Two electrons in a prolate quantum dot

Two electrons in a trap with frequencies 2, 2 and 1 have the relative Hamiltonian H = p² + ¼[4(x² + y²) + z²] + λ/r on ℝ³, in oscillator units, with λ = 20. E₁ ≤ E₂ ≤ … are its singlet levels that are even in z, with angular momentum 2 about that axis.

Bounds, including ρ, are rounded outwards (lower ones down, upper ones up). Gaps come from the printed numbers.

At λ = 0, the levels (i + ½) + 2(j + 1), with i even and j = 2, 4, …, begin with 6.5 at (0, 2), 8.5 at (2, 2), 10.5 at (0, 4), 10.5 at (4, 2), 12.5 at (2, 4), 12.5 at (6, 2), 14.5 at (0, 6), 14.5 at (4, 4), 14.5 at (8, 2) and 16.5 at (2, 6). The tangent 20/r ≥ 30/3.44 − 10r²/3.44³ takes 0.98262 off each squared trap frequency, leaving modes 0.1318 and 1.7371. So E₁ ≥ 13.998 from 8.7209 + 0.5 × 0.1318 + 3 × 1.7371 and E₂ ≥ 14.261 from 8.7209 + 2.5 × 0.1318 + 3 × 1.7371.

Trial functions are rᵏ Y(l, m = 2) exp(−0.35r²), with θ the angle from the z axis and |l| ≤ k ≤ D. H sends rᵏ to [l(l + 1) − k(k + 1)]rᵏ⁻² + λrᵏ⁻¹ + (1.4k + 2.1)rᵏ + (0.51 − 0.75 cos²θ)rᵏ⁺², and between l = 2, 4 and 6, cos²θ has diagonal 1/7, 31/77, 5/11 and couplings √(4/147) and √(224/4719).

Levels rise with λ, and if Eₙ₊₁ ≥ ρ, a state with mean η < ρ and variance σ² proves Eₙ ≥ η − σ²/(ρ − η). So start from E₁₀ ≥ 16.5, and raise λ while the Ritz value of E₉ (D = 28) stays under that.
λ | Ritz values just below η | η − σ²/(ρ − η) | from here on
4 | 13.72, 13.99, 15.61, 15.79 | 16.3434 − (1.5×10⁻⁸)/(16.5 − 16.3434) | E₉ ≥ 16.343
5.5 | 13.15, 14.17, 14.53, 16.03 | 16.2617 − (5.0×10⁻⁷)/(16.343 − 16.2617) | E₈ ≥ 16.261
6 | 12.52, 13.38, 14.31, 14.71 | 16.1632 − (1.1×10⁻⁶)/(16.261 − 16.1632) | E₇ ≥ 16.163
9.5 | 12.18, 13.66, 14.85, 15.34 | 15.9795 − (3.1×10⁻⁸)/(16.163 − 15.9795) | E₆ ≥ 15.979
11.5 | 11.91, 12.94, 14.30, 15.61 | 15.9178 − (1.3×10⁻⁷)/(15.979 − 15.9178) | E₅ ≥ 15.917
12 | 12.10, 13.13, 14.46 | 15.7957 − (3.6×10⁻⁹)/(15.917 − 15.7957) | E₄ ≥ 15.795
16 | 13.49, 14.61 | 15.7309 − (1.4×10⁻⁸)/(15.795 − 15.7309) | E₃ ≥ 15.73
19 | 14.44 | 15.6646 − (2.5×10⁻⁹)/(15.73 − 15.6646) | E₂ ≥ 15.664

At λ = 20, take ρ = 15.664. The same inequality, Temple's, now bounds E₁ from the unrounded η and σ². E₁'s gap is relative to its Coulomb shift 8.24.
D | functions | E₁ | σ² for E₁ | gap | time
4 | 4 | [−71.33, 15.65] | 1.6 | 1056% | 5 ms
6 | 9 | [13.55, 15.07] | 0.90 | 18% | 7 ms
8 | 16 | [14.34, 14.84] | 0.40 | 6.1% | 10 ms
12 | 36 | [14.713, 14.742] | 0.026 | 0.35% | 20 ms
16 | 64 | [14.73848, 14.73903] | 0.00049 | 0.0067% | 30 ms
24 | 144 | [14.738989496, 14.738989525] | 2.6×10⁻⁸ | 3.5×10⁻⁷% | 80 ms
Neither 8.5 nor 14.261 could have served as Temple's ρ for E₁. E₁'s trial state has weights 0.1744, 0.4798, 0.2626, 0.0695, 0.0120, 0.0015, 0.0002 in l = 2, 4, 6, 8, 10, 12, 14, and under 0.0001 in each other l.